The best shape of cluster for the t–J model on the CdSO₄ net at n = 5/6

Spin-½ electrons move on an infinite three-dimensional lattice with sites A and B in each cell, and the operators c are projected so that no site is doubly occupied. Each cell's bonds, with the far end's cell offset in brackets, are of two types:
  α: A–B, B–A(0,0,1)
  β: A–A(1,0,0), B–B(0,1,0)
Each site has four bonds.

  H = Σ_bonds [−t T_ij + J(S_i·S_j − (1/4) n_i n_j)],

with T_ij = Σ_σ (c†_iσ c_jσ + h.c.), n_i = n_i↑ + n_i↓ and S_i the spin at i. Here t = 1 and J = 0.3. There are n = 5/6 electrons per site, or 5/3 per cell, and e is the ground-state energy per site.

Which of these clusters of five sites gives the highest lower bound on e? Sites are named by position, so B100 is site B of cell (1,0,0).
  (a) A000 B000 B010 B020 B030
  (b) A001 B100 A101 A201 A301
  (c) A000 B000 B010 A020 B020
  (d) A000 B000 A001 B001 B011
  (e) A011 B100 B110 A111 B120
  (f) A000 B000 A001 A100 A101
  (g) A000 B000 A001 A010 B010
  (h) A000 B000 A001 A100 B100
  (i) A001 B100 A101 B101 A201

Bounds are rounded outwards (lower ones down, upper ones up). Gaps come from the printed numbers.

Averaging a ground state over the lattice's symmetries keeps its energy and gives equivalent terms equal means. All sites are equivalent. So if a cluster operator h has the same total coefficient, for each type of term, as one cell of H − μ Σ n_i, then 2e − (5/3)μ = ⟨h⟩, which is at least the lowest level λ of h over all sectors of particle number and Sᶻ. Each bound has its own best μ, and a cluster's means refer to a mixture of the lowest states of h with the right density. A cell has two α bonds and two β bonds, so with the sites numbered as listed, equal weights are:
cluster | bonds | shape | weight of a bond (α, β) | of a site
(a) | α 12, β 23 34 45 | path | 2, 2/3 | 2/5
(b) | α 23, β 13 34 45 | tree | 2, 2/3 | 2/5
(c) | α 12 45, β 23 35 | path | 1, 1 | 2/5
(d) | α 12 23 34, β 45 | path | 2/3, 2 | 2/5
(e) | α 34, β 14 23 35 | tree | 2, 2/3 | 2/5
(f) | α 12 23, β 14 35 | path | 1, 1 | 2/5
(g) | α 12 23 45, β 25 | tree | 2/3, 2 | 2/5
(h) | α 12 23 45, β 14 | path | 2/3, 2 | 2/5
(i) | α 23 34, β 13 35 | star | 1, 1 | 2/5

Upper bounds come from trial states. Uncorrelated sites, filled at random, have energy −5/48. A Fermi sea with one fixed spin direction on each site in a doubled cell (a net spin of 0.17 per site, densities that differ by up to 0.36 on equivalent sites) gives e ≤ −0.4997. Separate rods holding 3/4 of the bonds, in matrix-product states of bond dimension 120, give e ≤ −0.6005. A gap is the distance from a lower bound to −0.6005, relative to the energy −5/48 + 0.6005 ≈ 0.4963 gained over the uncorrelated sites.

Each bound is at its best μ. N lists the particle numbers in one optimal mixture, with uncertified probabilities.
cluster | equal weights | optimized weights | gap | N | seconds
(a) | −1.1346 | −0.9803 | 77% | 4 (0.83), 5 (0.17) | <0.1
(b) | −1.1480 | −0.9251 | 65% | 4 (0.83), 5 (0.17) | 0.1
(c) | −1.0146 | −0.9773 | 76% | 4 (0.83), 5 (0.17) | <0.1
(d) | −1.1346 | −0.9803 | 77% | 4 (0.83), 5 (0.17) | 0.1
(e) | −1.1311 | −0.9247 | 65% | 4 (0.83), 5 (0.17) | <0.1
(f) | −1.0146 | −0.9773 | 76% | 4 (0.83), 5 (0.17) | <0.1
(g) | −1.1311 | −0.9247 | 65% | 4 (0.83), 5 (0.17) | <0.1
(h) | −1.1530 | −0.9678 | 74% | 4 (0.83), 5 (0.17) | 0.1
(i) | −0.9949 | −0.8792 | 56% | 4 (0.83), 5 (0.17) | <0.1

Cluster (i) is best either way. Reweighting helps (b) most, by 0.2229.

The weights of (d), at μ = 3.1, round to
  h = −0.38 T_12 − 1.38 T_23 − 0.24 T_34 − 2 T_45 − 0.03 S_1·S_2 + 0.12 S_2·S_3 + 0.51 S_3·S_4 + 0.6 S_4·S_5 − 0.04 n_1 n_2 − 0.09 n_2 n_3 − 0.02 n_3 n_4 − 0.15 n_4 n_5 − 0.33 n_1 − 1.54 n_2 − 1.28 n_3 − 1.46 n_4 − 1.59 n_5.
With 0, 1, 2, … electrons the lowest levels are about 0.00, −3.55, −6.46, −7.01, −7.129, −7.130. The proved minimum gives e ≥ [−7.1298 + 3.1 × 5/3]/2 ≥ −0.9816. A separate certificate, not shown, has less rounded coefficients, and its own minimum over all particle numbers gives −0.9803.

The weights of (e), at μ = 3.04, round to
  h = −2 T_34 − 0.38 T_14 − 1.62(T_23 + T_35)/2 + 0.6 S_3·S_4 + 0.07 S_1·S_4 + 0.53(S_2·S_3 + S_3·S_5)/2 − 0.15 n_3 n_4 − 0.14 n_1 n_4 − 0.01(n_2 n_3 + n_3 n_5)/2 − 0.19 n_1 − 1.21(n_2 + n_5)/2 − 2.88 n_3 − 1.8 n_4.
The levels are about 0.00, −4.63, −6.11, −6.60, −6.916, −6.916. The proved minimum gives e ≥ [−6.9160 + 3.04 × 5/3]/2 ≥ −0.9247.

For (i), at μ = 3.02, h is the sum over rows of the coefficient times the average of the operators.
operators | equal share | mean at equal shares (uncertified) | optimized coefficient, rounded
n_i, total −6.04:
  n_1, n_5 | 2/5 | 0.88 | −1.4
  n_2, n_4 | 2/5 | 0.88 | −1.4
  n_3 | 1/5 | 0.63 | −3.24
The terms that leave no choice add −2(T_23 + T_34)/2 − 2(T_13 + T_35)/2 + 0.6(S_2·S_3 + S_3·S_4)/2 − 0.15(n_2 n_3 + n_3 n_4)/2 + 0.6(S_1·S_3 + S_3·S_5)/2 − 0.15(n_1 n_3 + n_3 n_5)/2.
The levels are about 0.00, −4.34, −5.65, −6.20, −6.792, −6.790. The proved minimum gives e ≥ [−6.7921 + 3.02 × 5/3]/2 ≥ −0.8794. A separate certificate with less rounded coefficients gives −0.8792. Equal weights let ⟨n_2⟩ exceed ⟨n_3⟩ by 0.25, and the optimum brings both to about 0.83.

The gap 0.2787 of (i) splits among the terms of H by the difference of their uncertified means:
term | coefficient per site | mean in the bound | in the best trial state | part of the gap
T_ij on α bonds | −1 | 0.3333 | 0.2628 | 0.071
T_ij on β bonds | −1 | 0.3333 | 0.1437 | 0.190
S_i·S_j on α bonds | 0.3 | −0.1875 | −0.1233 | 0.019
Three smaller terms, not listed, make up −0.001.

Two shapes can share H, each adding its own λ. Pairing (i) with (a), (b), (c), (d), (e), (f), (g) or (h) gains nothing at this precision.

Result: −0.8792 ≤ e ≤ −0.6005, a gap of 56%. The lower bound comes from the separate certificate for cluster (i). The best mean-field energy found, −0.4997, is too high by 0.1008 to 0.3795.

With J tripled, the optimized bounds become (a) −1.6122, (b) −1.4887, (c) −1.6017, (d) −1.6122, (e) −1.4788, (f) −1.6017, (g) −1.4788, (h) −1.5772 and (i) −1.3042, so the lead is unchanged.